Lower bounds from smaller clusters, for charges (+3, −1, −1, −2) of masses (1, 1, 1, 1)

Four point charges move in continuous three-dimensional space, with H = Σ pᵢ²/2mᵢ + Σᵢ<ⱼ qᵢqⱼ/rᵢⱼ and ħ = 1. Particles 1 to 4 have charges +3, −1, −1, −2 and masses 1, 1, 1, 1. E is the bottom of the spectrum, at zero total momentum, with identical particles symmetric in space. Labels such as 12 name groups of particles. Bound E by splitting H.

Bounds are rounded outwards (lower ones down, upper ones up). Gaps, and percentages of them, come from the printed numbers.

If H is split into pieces, E is at least the sum of their ground energies. An attraction −g/r with kinetic energy νk²/2, where the momentum k is conjugate to the separation, has the ground energy −g²/(2ν). An isolated pair has ν = 1/mᵢ + 1/mⱼ:
attracting pairs | g | ν | energy alone
12, 13 | 3 | 2 | −2.25
14 | 6 | 2 | −9

Drop the repulsions (23, 24, 34) and divide each particle's kinetic energy equally among its attractions. Rounded down, the pairs get ν₁₂ = ν₁₃ = ν₁₄ = 4/3, so E ≥ −½[2 × 9/(4/3) + 36/(4/3)] = −20.250. Better, particle 1 gives all to 14. Then ν₁₂ = ν₁₃ = 1; ν₁₄ = 2, and E ≥ −½[2 × 9/1 + 36/2] = −18.000.

At zero total momentum p₁ can be eliminated, and any combination Σcₙpₙ with cⱼ − cᵢ = 1 (and c₁ = 0) is conjugate to the separation of i and j. A semidefinite program picks
k₁₂ = p₂ + 0.22p₃ + 0.13p₄, ν₁₂ = 1.636
k₁₃ = 0.22p₂ + p₃ + 0.13p₄, ν₁₃ = 1.636
k₁₄ = 0.38p₂ + 0.38p₃ + p₄, ν₁₄ = 1.935
To three decimals, Σνk² is 1.995p₂² + 1.995p₃² + 1.99p₄² + 1.999p₂·p₃ + 1.99p₂·p₄ + 1.99p₃·p₄, and twice the kinetic energy is 2p₂² + 2p₃² + 2p₄² + 2p₂·p₃ + 2p₂·p₄ + 2p₃·p₄. Unrounded, the latter minus the former is positive semidefinite. So E ≥ −½[2 × 9/1.636 + 36/1.935] ≥ −14.804.

A triple can also keep part of a repulsion. Each takes a positive part of the kinetic form, which fixes its three ν (rounded here, with their shares of the isolated values; the rest of each is spent in triples that lack that pair). Its energy is at least inf (hφ)/φ for its Hamiltonian h and any φ > 0 (Barta). Here log φ is a polynomial of 255 terms in compactified distances, and Bernstein expansions verify the infimum. With optimized shares:
123: potential −0.93/r₁₂ − 0.93/r₁₃ + 1/r₂₃, with ν₁₂ = 0.9969 (50%), ν₁₃ = 0.9969 (50%), ν₂₃ = 0.8414 (42%). Its pair 12 alone would have −0.4338, and the triple is above −0.4410.
124 (and likewise 134): potential −2.07/r₁₂ − 3/r₁₄ + 2/r₂₄, with ν₁₂ = 0.9202 (46%), ν₁₄ = 0.9997 (50%), ν₂₄ = 0.5368 (27%). Its pair 14 alone would have −4.501, and the triple is above −4.5347.
So E ≥ −0.4410 − 2 × 4.5347 ≥ −9.511.

From above, 200 correlated Gaussians give E ≤ −9.409, in ball arithmetic. Relative to that energy:
pieces | E ≥ | gap | seconds
pairs, equal shares | −20.250 | 115% | –
pairs, tuned shares | −18.000 | 91% | –
pairs, mixed momenta | −14.804 | 57% | 0.02
triples | −9.511 | 1.1% | 36
Thus −9.511 ≤ E ≤ −9.409, from the row for triples. Triples close 98% of the gap that pairs leave.

The rest is uncertified. The triples' own trial energies add up to −9.477, so up to about 33% of their gap comes from bounding them, and the rest from the splitting. With the repulsions dropped, the best triples would give about −14.6. In the Gaussian state the repulsion is 0.239 (23) and 2.00 (24, 34), or 42% of the pairs' gap of 5.395. Each triple's mean in that state exceeds its bound. The last column is the loss, relative to |E|, of the best splitting without that triple and its copies.
triple | mean | excess, over all copies | loss without it
123 | −0.4176 | 0.0234 | 4.1%
124 (×2) | −4.4959 | 0.0776 | 43%

The relaxations' optimal ⟨1/r⟩, beside the Gaussian state's:
pairs | coupling | pairs' optimum | triples' optimum | Gaussians
12, 13 | −3 | 1.83 | 0.57 | 0.539
14 | −6 | 3.10 | 2.9 | 2.97
23 | +1 | dropped | 0.19 | 0.239
24, 34 | +2 | dropped | 0.49 | 0.500